100 spins with all-to-all anisotropic exchange: bounds from sums of squares

100 spins ½ in a fully symmetric state have ferromagnetic couplings along x and ferromagnetic ones along y, in a field (20, 0, 50). On the 101 states of S = 50, with [S_x, S_y] = iS_z,
H = −2 S_x² − S_y² − 20 S_x − 50 S_z.
Bound the lowest eigenvalue E.

Bounds are rounded outwards (lower ones down, upper ones up). Gaps and percentages come from the printed numbers, unless stated otherwise.

A coherent state along the unit vector n has ⟨S_x²⟩ = 2475 n_x² + 25, so ⟨H⟩ = −4950 n_x² − 2475 n_y² − 1000 n_x − 2500 n_z − 75. At n = (√0.9471, 0, 0.23), E ≤ −6311.33. At the unrounded minimum the curvatures of ⟨H⟩/S are 119.54 and 208.18, so harmonic fluctuations would lower its −6311.344 by (√208.18 − √119.54)²/4, to −6314.398 (uncertified). With m the projection on the unrounded best n, the states m = 49 and 48 lie 164 and 325 above m = 50, and |⟨50|H|48⟩| ≈ 31.5. Mixing m ≥ 48 gives E ≤ −6314.369, m ≥ 46 gives E ≤ −6314.455 and m ≥ 42 gives E ≤ −6314.457.

Berezin–Lieb. H is an integral over coherent-state projectors, which resolve the identity, of a function found by S_x → 51 n_x and S_x² → 51·51.5 n_x² − 25.5. So E is at least that function's minimum on the sphere. The function is −5253 n_x² − 2626.5 n_y² − 1020 n_x − 2550 n_z + 76.5. Adding 5778.3 (n² − 1) and completing squares, E ≥ 76.5 − 5778.3 − 510²/525.3 − 1275²/5778.3 ≥ −6478.28.

Real squares. Adding 2.203 times the Casimir S_x² + S_y² + S_z² = 2550 gives H + 5617.65 = 0.203 S_x² + 1.203 S_y² + 2.203 S_z² − 20 S_x − 50 S_z. Completing each square, E ≥ −5617.65 − 10²/0.203 − 25²/2.203 ≥ −6393.97. Equality would need the sharp values S_x ≈ 49.3, S_y = 0 and S_z ≈ 11.3, against ΔS_y ΔS_z ≥ |⟨S_x⟩|/2 ≈ 24.65.

Complex squares are positive too, and bring in the commutators:
A = 0.18896 S_x + 0.0327 iS_y − 9.1953, A†A = 0.0357058816 S_x² + 0.00106929 S_y² − 3.475087776 S_x − 0.006178992 S_z + 84.55354209,
B = 2.18896 S_z − 1.6094 iS_y − 24.98365, B†B = 2.59016836 S_y² + 4.7915458816 S_z² − 3.522912224 S_x − 109.376421008 S_z + 624.1827673225.
With 2.18896 times the Casimir,
H + 5581.848 = 0.18896 S_x² + 1.18896 S_y² + 2.18896 S_z² − 20 S_x − 50 S_z = A†A/0.18896 + B†B/2.18896 + r S_y² − 9.1953²/0.18896 − 24.98365²/2.18896,
where r = 1.18896 − 0.0327²/0.18896 − 1.6094²/2.18896 ≈ 1.4×10⁻⁵ > 0. So E ≥ −5581.848 − 9.1953²/0.18896 − 24.98365²/2.18896 ≥ −6314.4664.

Diagonalization gives E ≤ −6314.45775, which is about 3.11 below the best coherent state's −6311.344. Gaps are shares of that 3.11. The ground state's unrounded moments give ⟨A†A/0.18896⟩ ≈ 0.0080, ⟨B†B/2.18896⟩ ≈ 6.4×10⁻⁵ and ⟨r S_y²⟩ ≈ 0.00046. The harmonic estimate is too high by 1.9%. The best sums of squares of polynomials of degree d in the spin give these bounds, beside the (uncertified) moments of their dual solutions. Each row has its own certificate, which isn't printed, so d = 1 can beat the rounded squares above.
d | operators | E ≥ | gap | ⟨S_x²⟩ | ⟨S_y²⟩ | ⟨S_z²⟩ | ⟨S_x⟩ | ⟨S_z⟩ | time
1 | 4 | −6314.46586 | 0.26% | 2368.75 | 33.09 | 148.16 | 48.66 | 11.41 | 30 ms
2 | 9 | −6314.45776 | 0.00032% | 2368.77 | 33.07 | 148.17 | 48.66 | 11.41 | 80 ms
exact | – | −6314.45776 | – | 2368.77 | 33.07 | 148.17 | 48.66 | 11.41 | –

For other spins, with the linear terms multiplied by S/50, the energy, that scale and each method's gap are below. The row S = 50 uses the figures above, and the others unrounded ones.
S | E ≤ | scale | Berezin–Lieb | real squares | d = 1 | d = 2
25/2 | −400.44 | 0.790 | 5328% | 2508% | 0.84% | ≤0.01%
25 | −1586.31 | 1.56 | 5284% | 2539% | 0.49% | ≤0.01%
50 | −6314.45 | 3.11 | 5268% | 2557% | 0.26% | 0.00032%
100 | −25196.37 | 6.21 | 5248% | 2561% | 0.13% | ≤0.01%